The vertical singlet–triplet gap of 1,10-phenanthroline, by partitioning

1,10-Phenanthroline, C₁₂H₈N₂, has the SMILES c1cnc2c(c1)ccc1cccnc12, whose order numbers its heavy atoms. It is held planar, with these (y, z) in Å and their images under y → −y: C1 (3.48, 0.54), C2 (2.70, 1.71), N3 (1.38, 1.73), C4 (0.73, 0.54), C5 (1.42, −0.71), C6 (2.83, −0.68), C7 (0.68, −1.94). Hydrogens lie on the outer bisectors, with C–H = 1.09 Å. Ĥ is the Coulomb Hamiltonian of 8 of its 14 valence π electrons (86 electrons in all are frozen) in 8 orbitals: π₄² π₅² π₆² π₇² of Hartree–Fock (RHF) in 6-31G, and the lowest 4 of the 7 virtual π combinations closest to the STO-3G space. Its rounded integrals define a finite-basis problem, not the continuum one. Energies are in mEh, with totals counted from E(RHF) = −567.760 Eh. The Fock levels are π₄ −401 (19% each on C1 and C11), π₅ −390 (15% each on N13 and N3), π₆ −319 (18% each on C1 and C11), π₇ −303 (19% each on C7 and C8), π₈ 144 (15% each on C7 and C8), π₉ 150 (14% each on C1 and C11), π₁₀ 223 (16% each on C12 and C2) and π₁₁ 260 (19% each on C14 and C4). Percentages are uncertified weights of orbitals on atoms and, below, of vectors in excitations i → a of the RHF determinant (only the largest are listed). The active orbitals are then relaxed to minimize the mean energy of the two states below (CASSCF), and keep their names.

Bound G = E(triplet) − E(singlet) between the lowest states of each spin in these orbitals (labels in C₂v), from growing sets of perturbatively selected configurations. Bounds are rounded outwards. Widths are taken from the printed bounds; other table entries, intermediate steps and diagnostics use unrounded values.

As an exception, the bounds on G come from the printed bounds on the two energies. The Ritz bound U is rounded up.

Each set starts from the heaviest configuration in its spin's lowest state, as found by an untimed diagonalization. The kept configurations give a Ritz bound U, with residual r. Replacing Ĥ's block among the others by anything smaller gives a lower bound, as a small Schur complement. Two choices are a flat floor q, and a scaled diagonal U + κ(D − U), with D each configuration's mean energy. The best q and κ are found from that whole block, and proved by Cholesky factorizations. For small r, the scaled bound is usually about U − e₂/κ, where e₂ = Σr²/(D − U) is the second-order correction.

The singlet (900 ¹A₁ states) starts from RHF's occupations. Its largest second-order terms are 6.73 (π₆ π₇ → π₈ π₉), 5.71 (π₄ π₆ → π₉ π₁₁) and 3.25 (π₅ π₇ → π₈ π₁₀). With a residual norm of 204.97 and q = 142, the flat bound is 71.41 − √(70.59² + 204.97²) ≈ −145.4.
kept | ms | U | ‖r‖ | q | flat bound | e₂ | κ | scaled bound | state that limits κ
1 | 250 | 0.9 | 205 | 142 | −145.4 | 66.5 | 0.38 | −116.1 | 32% π₆ → π₈
5 | 210 | −10.7 | 193 | 144 | −149.6 | 56.6 | 0.40 | −117.5 | 31% π₆ → π₈
20 | 210 | −39.0 | 140 | 149 | −117.7 | 25.6 | 0.46 | −89.1 | 33% π₇ → π₉
78 | 200 | −61.6 | 73.7 | 166 | −95.4 | 4.72 | 0.53 | −71.8 | 31% π₇ → π₉
175 | 230 | −65.2 | 45.2 | 283 | −72.1 | 1.57 | 0.63 | −67.9 | 5.2% π₄² π₇ → π₈² π₉
406 | 420 | −66.66 | 20.1 | 304 | −67.96 | 0.287 | 0.68 | −67.12 | 5.0% π₄² π₇ → π₈² π₉
With 175 kept, the scaled bound is 0.93 under the uncertified −66.967, and the flat one 5.1. Plain U − e₂ is no bound: with 1 kept it gives −65.6, above that −66.967.

The triplet (1184 ³B₂ states) starts from π₇ → π₈. Left outside is a state that is 72% π₆ → π₉, too low for a useful κ. With a residual norm of 186.10 and q = 104, the flat bound is 135.86 − √(31.86² + 186.10²) ≈ −53.0.
kept | ms | U | ‖r‖ | q | flat bound | e₂ | κ | scaled bound | state that limits κ
1 | 250 | 167.8 | 186 | 104 | −53.0 | – | – | – | 72% π₆ → π₉
6 | 680 | 148.5 | 185 | 207 | −16.3 | 58.6 | 0.23 | 10.8 | 38% π₄ → π₈
25 | 480 | 127.9 | 175 | 208 | −28.6 | 46.4 | 0.28 | 14.0 | 35% π₄ → π₈
81 | 470 | 98.2 | 114 | 314 | 38.9 | 16.8 | 0.44 | 59.8 | 7.1% π₆ π₇ → π₉²
223 | 590 | 85.1 | 70.3 | 348 | 63.3 | 4.91 | 0.55 | 75.4 | 17% π₆ π₇ → π₉²
533 | 960 | 80.1 | 28.4 | 428 | 77.4 | 0.646 | 0.66 | 79.0 | 3.8% π₅² π₆² → π₈ π₉² π₁₀
With 223 kept, the scaled bound is 4.0 under the uncertified 79.389, and the flat one 16. Plain U − e₂ is no bound: with 6 kept it gives 89.9, above that 79.389. Ignoring the signs outside the kept 223, as Gershgorin's discs do, would cut κ from 0.55 to −0.70.

Factorizations show that no other symmetry of either spin in this space falls below its bound. Row by row, with the better lower bound, G lies in [−53.9, 283.9], [21.5, 266.0], [53.0, 217.0], [121.4, 170.0], [140.6, 153.0] and [145.66, 147.22]. The last is [3.963, 4.007] eV, with a width of 1.1% of the uncertified |G| = 146.4 mEh. In this space the singlet is lower, as row 2 is the first to show.